Critical couplings of the well e^(−r²) + 20e^(−16r²), from Birman–Schwinger traces

In the continuum in three dimensions, H = −∇² − g v(r) (ħ = 1, mass ½), with v(r) = e^(−r²) + 20e^(−16r²). Bound states with ℓ = 0 appear at couplings g₁ < g₂ < …. Bound the first two from the sums Tₙ = Σⱼ gⱼ⁻ⁿ, then repeat for ℓ = 1 and for ℓ = 2.

Bounds are rounded outwards (lower ones down, upper ones up). Percentages come from the printed numbers.

At zero energy the radial function is f, with f″ + 2f′/r = −g v f and f(0) = 1. It decays when the Jost function D(g) = f(∞) vanishes. Expanding f = Σ(−g)ⁿfₙ gives f₀ = 1 and fₙ₊₁(r) = ∫₀^r s v(s) [1 − s/r] fₙ(s) ds, and these nested integrals were enclosed with piecewise Taylor polynomials in 0.3 s. With D = Σ(−g)ⁿdₙ:

d₁ = ∫ r v dr = 9/8 = 1.125
d₂ ≈ 0.3526765, d₃ ≈ 0.04955908, d₄ ≈ 0.003908073, d₅ ≈ 0.0001966639, d₆ ≈ 6.856718×10⁻⁶

Decimals are shown rounded, and later steps use unrounded values. D is the determinant Π(1 − g/gⱼ) of a positive kernel, so T₁ = d₁, T₂ = d₁T₁ − 2d₂, and so on by Newton's identities:

T₂ ≈ 1.265625 − 0.7053529 ≈ 0.5602721
T₃ ≈ 0.6303061 − 0.3967610 + 0.1486772 ≈ 0.3822223
T₄ ≈ 0.4300001 − 0.1975948 + 0.05575396 − 0.01563229 ≈ 0.2725270
T₅ ≈ 0.1961453, T₆ ≈ 0.1414828

Positivity means Tₙ^(−1/n) < g₁ < Tₙ₋₁/Tₙ. By Bonferroni's inequalities, the first zero of D cut off at order n is a lower bound for odd n and an upper one for even n. A validated node count gives 1.38537137 < g₁ < 1.38537138, and brackets give each printed bound's relative error, from the middle of that interval.

n | Tₙ^(−1/n) | Tₙ₋₁/Tₙ | zero at order n
1 | 0.88 (36%) | none | 0.88 (36%)
2 | 1.335 (3.6%) | 2.01 (45%) | none
3 | 1.3779 (0.54%) | 1.466 (5.8%) | 1.354 (2.3%)
4 | 1.3840 (0.099%) | 1.403 (1.3%) | 1.3879 (0.18%)
5 | 1.38511 (0.019%) | 1.3895 (0.30%) | 1.38525 (0.0088%)
6 | 1.385317 (0.0039%) | 1.38636 (0.071%) | 1.3853757 (0.00031%)

Four traces also define a 2×2 Ritz problem, (T₁ − gT₂)(T₃ − gT₄) = (T₂ − gT₃)², or g² − 14.01655g + 17.60253 = 0. Its roots G₁ ≈ 1.394597 and G₂ ≈ 12.622 give g₁ ≤ 1.3946, 1.9 times closer than T₃/T₄, and g₂ ≤ 12.63. Taking G₂⁻⁴ ≈ 0.0000394 out of T₄ raises that trace's bound from 1.384036 to g₁ ≥ 1.384086, which removes 3.7% of its error. Taking G₁⁻² ≈ 0.51417 out of T₂ gives g₂ ≥ 4.65, which is 17% below the node count's g₂ ≈ 5.5917.

For ℓ = 1, the kernel is [1 − (s/r)³]/3:
d₁ = ∫ r v dr/3 = 3/8 = 0.375
d₂ ≈ 0.05697048, d₃ ≈ 0.004783163, d₄ ≈ 0.0002552896
T₂ ≈ 0.14062500 − 0.11394095 ≈ 0.02668405
T₃ ≈ 0.0100065175 − 0.0213639288 + 0.0143494879 ≈ 0.002992077
T₄ ≈ 0.0011220288 − 0.0015202029 + 0.0017936860 − 0.0010211583 ≈ 0.0003743536
Then g² − 58.39608g + 395.4590 = 0, so 7.18 ≤ g₁ ≤ 7.82 and, from T₃, 10.3 ≤ g₂ ≤ 50.6.

For ℓ = 2, the kernel is [1 − (s/r)⁵]/5:
d₁ = ∫ r v dr/5 = 9/40 = 0.225
d₂ ≈ 0.02230589, d₃ ≈ 0.001309276, d₄ ≈ 0.00005159790
T₂ ≈ 0.050625000 − 0.044611779 ≈ 0.006013221
T₃ ≈ 0.0013529748 − 0.0050188251 + 0.0039278286 ≈ 0.0002619783
T₄ ≈ 0.00005894511 − 0.0001341302 + 0.0002945871 − 0.0002063916 ≈ 0.00001301041
Then g² − 140.8068g + 2373.106 = 0, so 16.65 ≤ g₁ ≤ 19.6 and, from T₄, 20.0 ≤ g₂ ≤ 121.3.

In these two cases node counts give g₁ ≈ 7.3436 and 17.544, and g₂ ≈ 13.824 and 26.926, so g₂/g₁ goes from 4.04 to 1.88 and 1.53. Bargmann's 1/T₁ now falls short of g₁ by 64% and 75%, and T₂^(−1/2) by 17% and 26%. Since 12.63 < 16.65, the second ℓ = 0 level binds before the first ℓ = 2 level.